11 + 3 unequal charges on the sphere S³ with the Yukawa repulsion exp(−2r)/r

14 classical particles lie on the unit sphere in ℝ⁴: 11 of kind A with charge q = 1 and 3 of kind B with charge q = 3. A pair at chord distance r has the energy qq′ times exp(−2r)/r. Enclose the lowest total energy E₀.

Bounds are rounded outwards (lower ones down, upper ones up). Unless stated otherwise, gaps come from the printed bounds.

Write exp(−2r)/r as f(t), with t = x·y = 1 − r²/2. The zonal polynomials of S³ are P₁ = t, P₂ = (4t² − 1)/3, P₃ = 2t³ − t, P₄ = (16t⁴ − 12t² + 1)/5, … By the addition theorem, Σ_ij z_i z_j P_k(t_ij) ≥ 0 for any weights z.

First take z = q. Then any h = Σ c_k P_k ≤ f with c₁, c₂, … ≥ 0 gives E₀ ≥ [400c₀ − 38h(1)]/2, as Σq = 20 and Σq² = 38. That is the Delsarte–Yudin problem for M = 200/19 ≈ 10.526 equal particles. If their low multipoles vanished, a particle's partners would have Σ t^j = M⟨t^j⟩ − 1, with the uniform average ⟨t^j⟩, that is −1, 1.6316, −1, 0.3158, … The best h of degree m touches f at the nodes t of their Gauss or Radau rule, with weights w, and proves 19 Σ w f. The table uses the unrounded t and w.
m | t (w) | f(t) | lower bound
1 | −0.105 (9.53) | 0.03440 | 6.22
2 | −1 (1.59), 2/27 (7.94) | 0.009158, 0.04833 | 7.56
3 | −0.705 (2.93), 0.162 (6.59) | 0.01348, 0.05801 | 8.016

A single h touches f at the same t for all pairs, whatever their charges. Instead give pairs of the kinds a and b their own h_ab = c_ab + Σ G_k[a, b] P_k ≤ f. If the matrices G_k are positive semidefinite, each multipole term T_k = ½ Σ_ij q_i q_j G_k[a_i, a_j] P_k(t_ij) is nonnegative, and E is a constant plus Σ_pairs qq′(f − h_ab) + Σ T_k. A certificate of degree 3, checked in interval arithmetic, is
h_AA = 0.0748 + 0.1447 P₁ + 0.1201 P₂ + 0.0596 P₃
h_AB = 0.06619 + 0.1097 P₁ + 0.0744 P₂ + 0.025 P₃
h_BB = 0.05671 + 0.0832 P₁ + 0.0461 P₂ + 0.0105 P₃
The G_k pass an exact positivity test, with determinants 5.0×10⁻⁶, 1.3×10⁻⁶, 8.0×10⁻⁷. The constant is qq′c_ab for each pair, less ½q² Σ_k G_k[a, a] for each particle:
E₀ ≥ 55 × 0.0748 + 99 × 0.06619 + 27 × 0.05671 − 5.5 × 0.3244 − 13.5 × 0.1398 = 8.52648.

Semidefinite programs give the best certificates. The middle columns are the dual optimum's nearest shell with at least 0.05 partners, as t (partners), and are uncertified.
degree | A around A | A around B | B around B | lower bound | seconds
1 | −0.017 (10) | −0.118 (11) | −0.225 (2) | 6.30 | 0.09
2 | 0.213 (8.32) | 0.051 (8.84) | −0.135 (2) | 7.780 | 0.1
3 | 0.397 (5.28) | 0.126 (8.8) | −0.153 (1.32) | 8.528 | 0.2
4 | 0.388 (5.57) | 0.164 (7.19) | −0.102 (1.87) | 8.5927 | 0.2
7 | 0.387 (5.65) | 0.164 (7.04) | −0.093 (1.93) | 8.5929 | 0.3
14 | 0.387 (5.65) | 0.164 (7.04) | −0.093 (1.93) | 8.5929 | 0.7

The best of 800 numerical descents has its nearest pairs in these ranges (up to four in a row).
pairs | t (partners) | energy of all such pairs
A around A | 0.46 to 0.41 (3.82), 0.25 (1.09), 0.19 (0.55), −0.21 (1.09) | 3.56143
A around B | 0.21 (2), 0.15 to 0.14 (5), −0.67 (2), −0.76 (2) | 4.19594
B around B | −0.11 (2) | 0.91751
So 8.5929 ≤ E₀ ≤ 8.6749. Relative to the upper bound, the gap is 7.6% with a single h of degree 3, and with matrices 27% at degree 1, 10% at 2, 1.7% at 3, 0.95% at 4, 0.95% at 7 and 0.95% at 14.

From unrounded values, the last gap comes from f − h on AA pairs (48%), T₃ (28%), T₄ (15%), f − h on AB pairs (7%) and other terms, each no larger (2% in all). In the degree-14 certificate, the top eigenvectors of G₁, G₂, …, times the charges, weight a B 2.2, 1.71, 1, −0.13 times as much as an A, against the charge ratio 3.